Temple's inequality for the Bose–Hubbard model on a tetrahedron

The bonds ⟨ij⟩ are 1–2, 1–3, 1–4, 2–3, 2–4, 3–4. N bosons have H = −Σ t(bᵢ†bⱼ + bⱼ†bᵢ) + Σ U nᵢ(nᵢ − 1)/2. Enclose the lowest eigenvalue E₀ for
  (a) N = 4; t = 1; U = −2
  (b) N = 4; t = 2; U = −1
  (c) N = 4; t = 1; U = 3

Bounds on energies and overlaps are rounded outwards (lower ones down, upper ones up). Percentages come from the rounded numbers as printed.

(a) Use the symmetric wavefunction ψ of the N positions, labelled by the sites' occupations. A hop from a site with n bosons then carries a factor n. No off-diagonal element is positive, so by Perron–Frobenius some ground state is nonnegative and has every symmetry. Up to the site permutations (1 2 3 4) and (1 2), the amplitudes (with their weights) are ψ₁ on 4000 (4), ψ₂ on 3100 (48), ψ₃ on 2200 (36), ψ₄ on 2110 (144), ψ₅ on 1111 (24). The weight w counts the configurations that share an amplitude, times N!/Π nᵢ!. H is symmetric for the squared norm Σ wψ², and ⟨H⟩ = Σ wψ(Hψ)/Σ wψ². On the amplitudes, H acts as
  (Hψ)₁ = −12ψ₁ − 12ψ₂
  (Hψ)₂ = −ψ₁ − 8ψ₂ − 3ψ₃ − 6ψ₄
  (Hψ)₃ = −4ψ₂ − 4ψ₃ − 8ψ₄
  (Hψ)₄ = −2ψ₂ − 2ψ₃ − 8ψ₄ − 2ψ₅
  (Hψ)₅ = −12ψ₄

Delete row and column 2. What is left maps (1, 1, 1, 1) to (−12, −12, −12, −12), so none of its levels is below the smallest entry-by-entry ratio of the second vector to the first (Barta). By interlacing, the second level of these equations is at least β = −12. Then ⟨(H − E₀)(H − β)⟩ ≥ 0 gives E₀ ≥ ⟨H⟩ − σ²/(β − ⟨H⟩), for a state of variance σ² with ⟨H⟩ < β (Temple), while E₀ ≤ ⟨H⟩.

ψ = (4, 1, 1, 1, 1) has Hψ = (−60, −21, −16, −14, −12), and
  ⟨ψ|ψ⟩ = 64 + 48 + 36 + 144 + 24 = 316
  ⟨ψ|Hψ⟩ = −960 − 1008 − 576 − 2016 − 288 = −4848
  ⟨Hψ|Hψ⟩ = 14400 + 21168 + 9216 + 28224 + 3456 = 76464
So ⟨H⟩ = −4848/316 = −1212/79 ≤ −15.3417 and σ² = 76464/316 − (4848/316)² ≈ 6.6047. In terms of the three sums, Temple's bound is (β⟨ψ|Hψ⟩ − ⟨Hψ|Hψ⟩)/(β⟨ψ|ψ⟩ − ⟨ψ|Hψ⟩), so E₀ ≥ [−12·(−4848) − 76464]/[−12·316 + 4848] = −381/22 ≥ −17.3182.

ψ = (16, 5, 4, 3, 2) has Hψ = (−252, −86, −60, −46, −36), and
  ⟨ψ|ψ⟩ = 1024 + 1200 + 576 + 1296 + 96 = 4192
  ⟨ψ|Hψ⟩ = −16128 − 20640 − 8640 − 19872 − 1728 = −67008
  ⟨Hψ|Hψ⟩ = 254016 + 355008 + 129600 + 304704 + 31104 = 1074432
So ⟨H⟩ = −67008/4192 = −2094/131 ≤ −15.9847 and σ² = 1074432/4192 − (67008/4192)² ≈ 0.7937. Then E₀ ≥ [−12·(−67008) − 1074432]/[−12·4192 + 67008] = −1408/87 ≥ −16.1840. This state's squared overlap with the ground state is at least (β − ⟨H⟩)/(β − E₀) (Eckart), and so by the lower bound at least 0.952.

Hence −16.1840 ≤ E₀ ≤ −15.9847, a gap of 5.0% of the trial energy's depth below the best unsymmetrized configuration (at −12). Numerically (uncertified) E₀ ≈ −16.0438, so the lower bound has 70% of the slack.

(b) Now
  (Hψ)₁ = −6ψ₁ − 24ψ₂
  (Hψ)₂ = −2ψ₁ − 7ψ₂ − 6ψ₃ − 12ψ₄
  (Hψ)₃ = −8ψ₂ − 2ψ₃ − 16ψ₄
  (Hψ)₄ = −4ψ₂ − 4ψ₃ − 13ψ₄ − 4ψ₅
  (Hψ)₅ = −24ψ₄

Delete row and column 4. What is left maps (2, 1, 1, 1) to (−36, −17, −10, 0), so β = −18.

ψ = (4, 3, 3, 3, 3) has Hψ = (−96, −83, −78, −75, −72), and
  ⟨ψ|ψ⟩ = 64 + 432 + 324 + 1296 + 216 = 2332
  ⟨ψ|Hψ⟩ = −1536 − 11952 − 8424 − 32400 − 5184 = −59496
  ⟨Hψ|Hψ⟩ = 36864 + 330672 + 219024 + 810000 + 124416 = 1520976
So ⟨H⟩ = −59496/2332 ≤ −25.5128 and σ² = 1520976/2332 − (59496/2332)² ≈ 1.3133. Then E₀ ≥ [−18·(−59496) − 1520976]/[−18·2332 + 59496] = −9376/365 ≥ −25.6877.

ψ = (16, 13, 12, 11, 10) has Hψ = (−408, −327, −304, −283, −264), and
  ⟨ψ|ψ⟩ = 1024 + 8112 + 5184 + 17424 + 2400 = 34144
  ⟨ψ|Hψ⟩ = −26112 − 204048 − 131328 − 448272 − 63360 = −873120
  ⟨Hψ|Hψ⟩ = 665856 + 5132592 + 3326976 + 11532816 + 1672704 = 22330944
So ⟨H⟩ = −873120/34144 ≤ −25.5716 and σ² = 22330944/34144 − (873120/34144)² ≈ 0.1108. Then E₀ ≥ [−18·(−873120) − 22330944]/[−18·34144 + 873120] ≥ −25.5864. This state's squared overlap with the ground state is at least 0.998.

Hence −25.5864 ≤ E₀ ≤ −25.5716, a gap of 0.076% of the trial energy's depth below the best unsymmetrized configuration (at −6). Numerically E₀ ≈ −25.5780, so the lower bound has 57% of the slack.

(c) Now
  (Hψ)₁ = 18ψ₁ − 12ψ₂
  (Hψ)₂ = −ψ₁ + 7ψ₂ − 3ψ₃ − 6ψ₄
  (Hψ)₃ = −4ψ₂ + 6ψ₃ − 8ψ₄
  (Hψ)₄ = −2ψ₂ − 2ψ₃ − 3ψ₄ − 2ψ₅
  (Hψ)₅ = −12ψ₄

Delete row and column 4. What is left maps (1, 1, 1, 1) to (6, 3, 2, 0), so β = 0.

ψ = (1, 2, 2, 3, 4) has Hψ = (−6, −11, −20, −25, −36), and
  ⟨ψ|ψ⟩ = 4 + 192 + 144 + 1296 + 384 = 2020
  ⟨ψ|Hψ⟩ = −24 − 1056 − 1440 − 10800 − 3456 = −16776
  ⟨Hψ|Hψ⟩ = 144 + 5808 + 14400 + 90000 + 31104 = 141456
So ⟨H⟩ = −16776/2020 = −4194/505 ≤ −8.3049 and σ² = 141456/2020 − (16776/2020)² ≈ 1.0555. Then E₀ ≥ [−141456]/[16776] = −5894/699 ≥ −8.4321.

ψ = (3, 6, 8, 11, 16) has Hψ = (−18, −51, −64, −93, −132), and
  ⟨ψ|ψ⟩ = 36 + 1728 + 2304 + 17424 + 6144 = 27636
  ⟨ψ|Hψ⟩ = −216 − 14688 − 18432 − 147312 − 50688 = −231336
  ⟨Hψ|Hψ⟩ = 1296 + 124848 + 147456 + 1245456 + 418176 = 1937232
So ⟨H⟩ = −231336/27636 = −2754/329 ≤ −8.3708 and σ² = 1937232/27636 − (231336/27636)² ≈ 0.0275. Then E₀ ≥ [−1937232]/[231336] ≥ −8.3742. This state's squared overlap with the ground state is at least 0.999.

Hence −8.3742 ≤ E₀ ≤ −8.3708, a gap of 0.041% of the trial energy's depth below the best unsymmetrized configuration (at 0). Numerically E₀ ≈ −8.37230, so the lower bound has 56% of the slack.